A lower bound worked in full for 1-borylbutadiene (C₄H₇B), (4e, 4o)

The model geometry is planar Cs, with these bond lengths in Å: C1–C2 1.33; C2–C3 1.44; C3–C4 1.35; B–C4 1.53; C1–H1 1.08; C1–H2 1.08; C2–H3 1.08; C3–H4 1.08; C4–H5 1.09; B–H6 1.17; B–H7 1.17. Angles: C4–C3–C2 125°, C1–C2–C3 123°, B–C4–C3 124°, H4–C3–C2 116°, H3–C2–C3 116°, H5–C4–C3 116°, H1–C1–C2 121°, H2–C1–C2 122°, H6–B–C4 120°, H7–B–C4 120°. Dihedrals: C4–C3–C2–C1 180°, B–C4–C3–C2 180°, H1–C1–C2–C3 0°, H6–B–C4–C3 0°. H is the Coulomb Hamiltonian of 4 electrons in the 4 natural orbitals of a ¹A′ CASSCF/def2-SVP solution, with 16 inner orbitals (15 a′, 1 a″) kept full.

Orbitals (Cs labels; main atomic weights):
1 (a′): σ(C2–C3); C2 2p 39%, C3 2p 35%
2 (a″): π(C3–C4); C4 2p 49%, C3 2p 42%
3 (a″): π*(C3–C4); C3 2p 51%, C4 2p 39%
4 (a′): σ*(C2–C3); C2 2p 29%, C3 2p 28%, C3 2s 19%

With E_pq = Σ_σ a†_pσ a_qσ, and leaving out the constant energy of the nuclei and inner orbitals, H = Σ h_pq E_pq + ½ Σ (pq|rs)(E_pq E_rs − δ_qr E_ps). The integrals below, rounded to whole millihartrees (mEh), define this finite model, whose lower bounds say nothing about the continuum. Those not related to them by permutation symmetry are zero.
h₁₁ = −2129, h₂₂ = −1488, h₃₃ = −1291, h₄₄ = −1066, h₁₄ = −142, h₂₃ = −199
(11|11) = 716, (22|22) = 421, (33|33) = 447, (44|44) = 754, (11|22) = 348, (11|33) = 390, (11|44) = 708, (22|33) = 422, (22|44) = 359, (33|44) = 409
(12|12) = 14, (13|13) = 22, (14|14) = 169, (23|23) = 124, (24|24) = 11, (34|34) = 21
(11|14) = 17, (11|23) = 114, (12|13) = 17, (12|24) = 10, (12|34) = 14, (13|24) = 13, (13|34) = 20, (14|22) = 67, (14|23) = 38, (14|33) = 85, (14|44) = 25, (22|23) = −5, (23|33) = 20, (23|44) = 125, (24|34) = 14

Enclose its lowest singlet energy E by a trial state and a certificate short enough to check.

Energy bounds are rounded outwards (lower ones down, upper ones up), and floors on eigenvalues and the certificate's constant are rounded down. Gaps come from the printed energies.

The determinant Φ with occupations |2200⟩ has E₀ = 2h₁₁ + 2h₂₂ + (11|11) + (22|22) + 4(11|22) − 2(12|12) = −4733. These orthogonal functions have its spin:
E₃₂²Φ/2, with coupling to Φ (23|23) = 124, lies −2h₂₂ + 2h₃₃ − (22|22) + (33|33) − 4(11|22) + 4(11|33) + 2(12|12) − 2(13|13) = 572 above it
E₄₁²Φ/2, with coupling to Φ (14|14) = 169, lies −2h₁₁ + 2h₄₄ − (11|11) + (44|44) − 4(11|22) + 4(22|44) + 2(12|12) − 2(24|24) = 2214 above it
E₃₂E₄₁Φ, with squared norm 4 and coupling to Φ −2(13|24) + 4(14|23) = 126
E₃₁²E₄₂²Φ/4, with coupling to Φ 0
On Φ and these, H − E₀ has the lower triangle [0; 124, 572; 169, 0, 2214; 126, 124, 124, 6616; 0, 169, 124, 126, 2814]. The coefficients 1, −0.2, −0.08, −0.01, 0.02 give E ≤ −4733 − 41.428/1.0472 ≤ −4772.56. Full CI, which is numerically exact, gives E ≤ −4773.751, so the correlation energy E₀ − E is 40.751 mEh.

On 4 electrons, H is a sum over pairs of K = (h + h′)/3 + v, where h and h′ act on the pair's two electrons and v is their repulsion. A singlet has on average 3 singlet and 3 triplet pairs. Each costs at least K's lowest eigenvalue for its spin (the D condition). The normalized pair 11 has 2×(−2129)/3 + 716 = −703.3, and 12 has (−2129 − 1488)/3 + 348 ± 14. Here are K's blocks, as rounded lower triangles, each with a floor on its eigenvalues that was proved by exact elimination.
Singlet 11, 14, 22, 23, 33, 44: [−703.3; −42.9, −188.0; 14.0, 14.1, −571.0; 24.0, 27.0, −100.9, −380.3; 22.0, 28.3, 124.0, −65.5, −413.7; 169.0, −31.6, 11.0, 19.8, 21.0, 43.3] ≥ −746.0
Singlet 12, 13, 24, 34: [−843.7; 64.7, −728.0; 29.7, 52.0, −481.3; 51.0, 57.7, 72.7, −355.7] ≥ −873.8
Triplet 12, 13, 24, 34: [−871.7; 30.7, −772.0; −9.7, −24.0, −503.3; −25.0, −17.7, 44.7, −397.7] ≥ −881.2
Triplet 14, 23: [−526.0; 1.0, −628.3] ≥ −628.4
So E ≥ −3×873.8 − 3×881.2 = −5265.0, a gap of 1205% of the correlation energy.

Holes give the Q condition. The full shell has the Fock elements F₁₁ = −2129 + 716 + 2×348 − 14 + 2×390 − 22 + 2×708 − 169 = 1274, F₂₂ = −1488 + 421 + 2×348 − 14 + 2×422 − 124 + 2×359 − 11 = 1042, F₃₃ = −1291 + 447 + 2×390 − 22 + 2×422 − 124 + 2×409 − 21 = 1431, F₄₄ = −1066 + 754 + 2×708 − 169 + 2×359 − 11 + 2×409 − 21 = 2439, F₁₄ = 174 and F₂₃ = 263, and the energy tr(h + F) = 212. Its 4 holes have −F for h and the same repulsion, and form 3 singlet and 3 triplet pairs.
Singlet 11, 14, 22, 23, 33, 44: [−133.3; −58.0, −360.7; 14.0, 14.1, −273.7; 24.0, 27.0, −131.1, −278.3; 22.0, 28.3, 124.0, −95.7, −507.0; 169.0, −46.7, 11.0, 19.8, 21.0, −872.0] ≥ −912.4
Singlet 12, 13, 24, 34: [−410.0; 43.3, −489.7; 19.0, 52.0, −790.3; 51.0, 47.0, 51.3, −860.0] ≥ −890.7
Triplet 12, 13, 24, 34: [−438.0; 9.3, −533.7; 1.0, −24.0, −812.3; −25.0, −7.0, 23.3, −902.0] ≥ −909.0
Triplet 14, 23: [−698.7; 1.0, −526.3] ≥ −698.8
So E ≥ 212 − 3×912.4 − 3×909.0 = −5252.2, a gap of 1174%.

Subtracting squares first does better. Let γ_pq = ⟨E_pq⟩ and Γ_pq,rs = Σ_στ ⟨a†_pσ a†_qτ a_sτ a_rσ⟩ = Γ_qp,sr = Γ_rs,pq in a real state, so that ⟨H⟩ = Σ h_pq γ_pq + ½ Σ (pr|qs) Γ_pq,rs. ‖B‖² is ⟨B†B⟩ summed over any spin components, P†_pq = a†_p↑a†_q↓ + a†_q↑a†_p↓ (one term if p = q), and σ_pq = a†_p σ a_q with Pauli's matrices.
s₁ = ‖P†₂₂ − 0.34P†₂₃ + 0.21P†₃₃‖² = 1.2753 − 1.1156γ₂₂ − 0.1597γ₃₃ + 0.8228γ₂₃ + 0.5Γ₂₂,₂₂ + 0.1156Γ₂₃,₂₃ + 0.1156Γ₂₃,₃₂ + 0.02205Γ₃₃,₃₃ − 0.68Γ₂₂,₂₃ + 0.21Γ₂₂,₃₃ − 0.1428Γ₂₃,₃₃
s₂ = ‖E₁₃ + 0.89E₁₂ + 0.46E₂₄ + 0.2E₄₃‖² = 0.7921γ₂₂ + 1.04γ₃₃ + 0.2116γ₄₄ + 1.78γ₂₃ + 0.7921Γ₁₂,₂₁ + Γ₁₃,₃₁ + 0.2116Γ₂₄,₄₂ + 0.04Γ₃₄,₄₃ + 1.78Γ₁₂,₃₁ + 0.356Γ₁₃,₂₄ + 0.4Γ₁₃,₃₄ + 0.8188Γ₁₄,₂₂ + 0.92Γ₁₄,₃₂ + 0.184Γ₂₃,₄₄
s₃ = ‖P†₁₄ − 0.24P†₁₁‖² = 2.0576 − 1.0576γ₁₁ − γ₄₄ + 0.48γ₁₄ + 0.0288Γ₁₁,₁₁ + Γ₁₄,₁₄ + Γ₁₄,₄₁ − 0.48Γ₁₁,₁₄
s₄ = ‖P†₁₁ + 0.08P†₄₄ + 0.05P†₂₂ + 0.05P†₃₃‖² = 1.0114 − γ₁₁ − 0.0025γ₂₂ − 0.0025γ₃₃ − 0.0064γ₄₄ + 0.5Γ₁₁,₁₁ + 0.00125Γ₂₂,₂₂ + 0.00125Γ₃₃,₃₃ + 0.0032Γ₄₄,₄₄ + 0.05Γ₁₁,₂₂ + 0.05Γ₁₁,₃₃ + 0.08Γ₁₁,₄₄ + 0.0025Γ₂₂,₃₃ + 0.004Γ₂₂,₄₄ + 0.004Γ₃₃,₄₄
s₅ = ‖E₁₄ + 0.09E₂₃ + 0.09E₄₁ + 0.07E₃₂‖² = 0.0081γ₁₁ + 0.0049γ₂₂ + 0.0081γ₃₃ + γ₄₄ + 1.0081Γ₁₄,₄₁ + 0.013Γ₂₃,₃₂ + 0.18Γ₁₁,₄₄ + 0.1562Γ₁₂,₄₃ + 0.1926Γ₁₃,₄₂ + 0.0126Γ₂₂,₃₃
s₆ = ‖E₁₂ − 0.8E₁₃ + 0.49E₄₃ − 0.39E₂₄‖² = γ₂₂ + 0.8801γ₃₃ + 0.1521γ₄₄ − 1.6γ₂₃ + Γ₁₂,₂₁ + 0.64Γ₁₃,₃₁ + 0.1521Γ₂₄,₄₂ + 0.2401Γ₃₄,₄₃ − 1.6Γ₁₂,₃₁ + 0.98Γ₁₃,₂₄ − 0.784Γ₁₃,₃₄ − 0.78Γ₁₄,₂₂ + 0.624Γ₁₄,₃₂ − 0.3822Γ₂₃,₄₄
s₇ = ‖σ₁₄ + 0.08σ₂₃ − 0.08σ₄₁ − 0.04σ₃₂‖² = 0.0192γ₁₁ + 0.0048γ₂₂ + 0.0192γ₃₃ + 3γ₄₄ − 2.0128Γ₁₄,₁₄ − 1.0064Γ₁₄,₄₁ − 0.016Γ₂₃,₂₃ − 0.008Γ₂₃,₃₂ + 0.48Γ₁₁,₄₄ + 0.1856Γ₁₂,₃₄ + 0.0928Γ₁₂,₄₃ − 0.3328Γ₁₃,₂₄ − 0.1664Γ₁₃,₄₂ + 0.0192Γ₂₂,₃₃
s₈ = ‖σ₁₄ − 0.43σ₂₂ − 0.08σ₄₁‖² = 0.0192γ₁₁ + 0.5547γ₂₂ + 3γ₄₄ − 2.0128Γ₁₄,₁₄ − 1.0064Γ₁₄,₄₁ − 0.5547Γ₂₂,₂₂ + 0.48Γ₁₁,₄₄ + 1.5824Γ₁₂,₂₄ + 0.7912Γ₁₂,₄₂
s₉ = ‖P†₂₃ + 0.58P†₁₁‖² = 2.3364 − 0.3364γ₁₁ − γ₂₂ − γ₃₃ + 0.1682Γ₁₁,₁₁ + Γ₂₃,₂₃ + Γ₂₃,₃₂ + 1.16Γ₁₁,₂₃

In ⟨H⟩ − 297.3s₁ − 44s₂ − 174.1s₃ − 222s₄ − 377s₅ − 30s₆ − 94s₇ − 10.8s₈ − 31.9s₉, these coefficients change:
constant: −1.2753×297.3 − 2.0576×174.1 − 1.0114×222 − 2.3364×31.9 ≥ −1036.44
γ₁₁: −2129 + 1.0576×174.1 + 222 − 0.0081×377 − 0.0192×94 − 0.0192×10.8 + 0.3364×31.9 ≈ −1717.21
γ₂₂: −1488 + 1.1156×297.3 − 0.7921×44 + 0.0025×222 − 0.0049×377 − 30 − 0.0048×94 − 0.5547×10.8 + 31.9 ≈ −1197.02
γ₃₃: −1291 + 0.1597×297.3 − 1.04×44 + 0.0025×222 − 0.0081×377 − 0.8801×30 − 0.0192×94 + 31.9 ≈ −1288.09
γ₄₄: −1066 − 0.2116×44 + 174.1 + 0.0064×222 − 377 − 0.1521×30 − 3×94 − 3×10.8 ≈ −1595.75
γ₁₄: −284 − 0.48×174.1 ≈ −367.57
γ₂₃: −398 − 0.8228×297.3 − 1.78×44 + 1.6×30 ≈ −672.94
Γ₁₁,₁₁: 358 − 0.0288×174.1 − 0.5×222 − 0.1682×31.9 ≈ 236.62
Γ₁₂,₂₁: 14 − 0.7921×44 − 30 ≈ −50.85
Γ₁₃,₃₁: 22 − 44 − 0.64×30 = −41.2
Γ₁₄,₁₄: 708 − 174.1 + 2.0128×94 + 2.0128×10.8 ≈ 744.84
Γ₁₄,₄₁: 169 − 174.1 − 1.0081×377 + 1.0064×94 + 1.0064×10.8 ≈ −279.68
Γ₂₂,₂₂: 210.5 − 0.5×297.3 − 0.00125×222 + 0.5547×10.8 ≈ 67.56
Γ₂₃,₂₃: 422 − 0.1156×297.3 + 0.016×94 − 31.9 ≈ 357.24
Γ₂₃,₃₂: 124 − 0.1156×297.3 − 0.013×377 + 0.008×94 − 31.9 ≈ 53.58
Γ₂₄,₄₂: 11 − 0.2116×44 − 0.1521×30 ≈ −2.87
Γ₃₃,₃₃: 223.5 − 0.02205×297.3 − 0.00125×222 ≈ 216.67
Γ₃₄,₄₃: 21 − 0.04×44 − 0.2401×30 ≈ 12.04
Γ₄₄,₄₄: 377 − 0.0032×222 ≈ 376.29
Γ₁₁,₁₄: 34 + 0.48×174.1 ≈ 117.57
Γ₁₁,₂₂: 14 − 0.05×222 = 2.9
Γ₁₁,₂₃: 34 − 1.16×31.9 ≈ −3
Γ₁₁,₃₃: 22 − 0.05×222 = 10.9
Γ₁₁,₄₄: 169 − 0.08×222 − 0.18×377 − 0.48×94 − 0.48×10.8 ≈ 33.08
Γ₁₂,₂₄: 20 − 1.5824×10.8 ≈ 2.91
Γ₁₂,₃₁: 34 − 1.78×44 + 1.6×30 = 3.68
Γ₁₂,₃₄: 26 − 0.1856×94 ≈ 8.55
Γ₁₂,₄₂: 134 − 0.7912×10.8 ≈ 125.46
Γ₁₂,₄₃: 76 − 0.1562×377 − 0.0928×94 ≈ 8.39
Γ₁₃,₂₄: 28 − 0.356×44 − 0.98×30 + 0.3328×94 ≈ 14.22
Γ₁₃,₃₄: 40 − 0.4×44 + 0.784×30 = 45.92
Γ₁₃,₄₂: 76 − 0.1926×377 + 0.1664×94 ≈ 19.03
Γ₁₄,₂₂: 20 − 0.8188×44 + 0.78×30 ≈ 7.37
Γ₁₄,₃₂: 26 − 0.92×44 − 0.624×30 = −33.2
Γ₂₂,₂₃: −10 + 0.68×297.3 ≈ 192.16
Γ₂₂,₃₃: 124 − 0.21×297.3 − 0.0025×222 − 0.0126×377 − 0.0192×94 ≈ 54.46
Γ₂₂,₄₄: 11 − 0.004×222 ≈ 10.11
Γ₂₃,₃₃: 40 + 0.1428×297.3 ≈ 82.45
Γ₂₃,₄₄: 28 − 0.184×44 + 0.3822×30 = 31.37
Γ₃₃,₄₄: 21 − 0.004×222 ≈ 20.11
Sharing each, unrounded, among its equal moments gives new integrals, and a new K.
Singlet 11, 14, 22, 23, 33, 44: [−671.56; −3.50, −639.16; 2.90, 5.21, −662.89; −2.12, −2.60, −22.73, −417.55; 10.90, 28.28, 54.46, −100.31, −425.39; 33.08, −51.28, 10.11, 22.18, 20.11, −311.26] ≥ −674.91
Singlet 12, 13, 24, 34: [−674.26; 3.68, −652.96; 2.92, 16.63, −574.80; 8.47, 46.70, 26.84, −540.24] ≥ −674.90
Triplet 12, 13, 24, 34: [−572.56; 0.00, −570.56; −0.01, −2.41, −569.05; 0.08, −0.78, −1.16, −564.32] ≥ −572.57
Triplet 14, 23: [−79.80; 30.60, −524.72] ≥ −526.82
So E ≥ −1036.44 − 3×674.91 − 3×572.57 = −4778.88, a gap of 13%, and with the short trial state −4778.88 ≤ E ≤ −4772.56.

What each square buys, with the weights optimized afresh each time:
square | E ≥ with those up to it | E ≥ with all but it
s₁ | −4942.9 | −4910.5
s₂ | −4917.9 | −4811.0
s₃ | −4891.2 | −4869.0
s₄ | −4817.5 | −4855.4
s₅ | −4805.8 | −4804.9
s₆ | −4792.4 | −4790.0
s₇ | −4785.2 | −4789.1
s₈ | −4782.9 | −4783.2
s₉ | −4778.8 | −4782.9

A semidefinite program over all squares of aa, a†a† and a†a (DQG) certifies −4775.093 (a gap of 3.3%, in 0.02 s). Adding T1 and T2′, the sums of two squares of cubic operators whose three-electron terms cancel, gives −4773.753 (within 0.002 mEh).